The dipole moment μ_z of H₃CBeH from density matrices under an energy cap

H₃CBeH has C–Be–H′ in that order along the threefold axis z, and one H in the yz plane. It has C–H = 1.11 Å, C–Be = 1.68 Å, Be–H′ = 1.33 Å and ∠HCBe = 112°. Ĥ is the Coulomb Hamiltonian of 10 electrons (4 more are frozen) in 8 orbitals: 3a₁² 1e⁴ 4a₁² 5a₁² of Hartree–Fock (RHF) in cc-pVDZ, and the lowest 3 of the 7 virtual combinations closest to the ANO-RCC-MB space. Its rounded integrals define a finite-basis problem, not the continuum one. Energies are in mEh, with totals counted from E(RHF) = −54.822 Eh. The Fock levels are 3a₁ −907 (52% on C), 1e −525 (54% on C), 4a₁ −470, 5a₁ −427 (48% on C), 2e 147 (96% on Be) and 6a₁ 346 (58% on Be). Percentages are uncertified weights of orbitals on sets of like atoms and, below, of vectors in excitations i → a of the RHF determinant (only the largest are listed).

ψ is the lowest of 616 ¹A′ states (in Cs), and A is the dipole moment μ_z, Σqz over all charges q, about the centre of nuclear charge (in D). Operators are projected on these states. Enclose ⟨A⟩ in ψ by semidefinite programs over the 616 elements of the one- and two-electron density matrices, given the electron number N, the spin S and an upper bound U on the energy. Bounds are rounded outwards. Widths are taken from the printed bounds; other table entries, intermediate steps and diagnostics use unrounded values.

The one-electron matrix of A has the rounded eigenvalues −10.93, −5.31 (×2), −4.48, 0.5, 3.97 (×2), 5.23, and the frozen electrons add −4.50. Filling the unrounded ones from either end with 5 pairs gives A₋ = −55.6 ≤ A ≤ A₊ = 13.9. Shell by shell, RHF gives −4.497 (frozen electrons) + 2×3.488 (3a₁) + 4×3.761 (1e) − 2×7.269 (4a₁) − 2×1.741 (5a₁) ≈ −0.50. Every state has ⟨O†O⟩ ≥ 0 for O ~ aa (D), a†a† (Q) and a†a (G), and ⟨O†O + OO†⟩ ≥ 0 for aaa (T1). For O ~ a†a that keep its spin and spatial symmetry, the eigenstate ψ also obeys 16 Brillouin equations ⟨[Ĥ, O]⟩ = 0 (B) and, being the lowest, stability, ⟨[O†, [Ĥ, O]]⟩ ≥ 0 (St). So ⟨A⟩ lies between the extremes of A over all density matrices that pass these tests and have ⟨Ĥ⟩ ≤ U; no gap is needed. With U = −11.74, from full CI, verified dual solutions give these intervals, whose widths are in units of 0.0807, the distance from RHF's −0.4971 to the uncertified true −0.5778:
conditions | largest block | seconds | energy ≥ | ⟨A⟩ | width
D and occupations ≤ 2 | 24 | 1.0 | −3110 | [−37.4, 13.9] | 640
DQ | 24 | 1.5 | −29 | [−3.3, 0.8] | 51
DQG | 40 | 3.7 | −13.7 | [−1.3, 0.0] | 16
DQG + B | 40 | 3.4 | −13.7 | [−0.83, −0.45] | 4.7
DQG + T1 | 94 | 14 | −12.34 | [−0.94, −0.27] | 8.3
DQG + T1 + B | 94 | 14 | −12.34 | [−0.71, −0.50] | 2.6

B removes 71% of the DQG width. It cannot raise the energy bound, since the relaxed set is closed under orbital rotations. T1 takes the distance from that bound to U from 1.96 to 0.6, for which a square-root law predicts a width of 1.3×√(0.6/1.96) ≈ 0.72; it is 0.67. Keeping occupations between 0 and 2, DQG + B gives [−0.86, −0.36] without D, [−1.19, −0.34] without Q and [−2.4, −0.2] without G.

On states of this N and S, with the squares O†O sorted by O's spin, the DQG certificates read, with rounded multipliers, A + 1.3 ⪰ 0.163(U − Ĥ) + squares, whose mean in ψ includes 56% from singlet G, 21% from triplet G and 12% from singlet Q; and 0.0 − A ⪰ 0.151(U − Ĥ) + squares, whose mean in ψ includes 36% from singlet G, 34% from triplet G and 15% from singlet Q. DQG's extreme one-electron density matrices (uncertified) differ most in:
element | of A | at the minimum | in ψ | at the maximum
5a₁–6a₁ | 2.77 | −0.059 | −0.005 | 0.055
1e–2e | 1.37 | −0.056 | −0.011 | 0.016
4a₁–6a₁ | 0.49 | 0.023 | 0.027 | 0.047
4a₁–5a₁ | 5.21 | −0.002 | −0.001 | 0.002
The minimum has |⟨[Ĥ, O]⟩| = 70 for the rotation of 5a₁ into 6a₁, and a violated doublet T1 condition, led by a(4a₁) a(4a₁) a(6a₁). The maximum has |⟨[Ĥ, O]⟩| = 73 for the rotation of 5a₁ into 6a₁, and a violated doublet T1 condition, led by a(4a₁) a(4a₁) a(6a₁).

Looser caps give these intervals, beside the extremes over genuine states under the same cap:
cap U | all ¹A′ states (uncertified) | DQG | DQG + B | DQG + B + St
none | – | [−55.6, 13.9] | [−54.7, 11.9] | [−30.0, 6.6]
0 (RHF) | [−2.1, 0.8] | [−2.3, 0.9] | [−1.3, −0.1] | [−1.3, −0.1]
−11.4 (CISD) | [−0.83, −0.33] | [−1.3, 0.0] | [−0.85, −0.43] | [−0.85, −0.43]
−11.74 (full CI) | [−0.602, −0.554] | [−1.3, 0.0] | [−0.83, −0.45] | [−0.83, −0.45]

Under the RHF and CISD caps, DQG + B gives a narrower interval than perfect knowledge of which density matrices belong to states would. With no cap, B and St leave 53% of DQG's interval, and B alone 96%. ⟨A⟩ is negative, as DQG + B is the first to prove.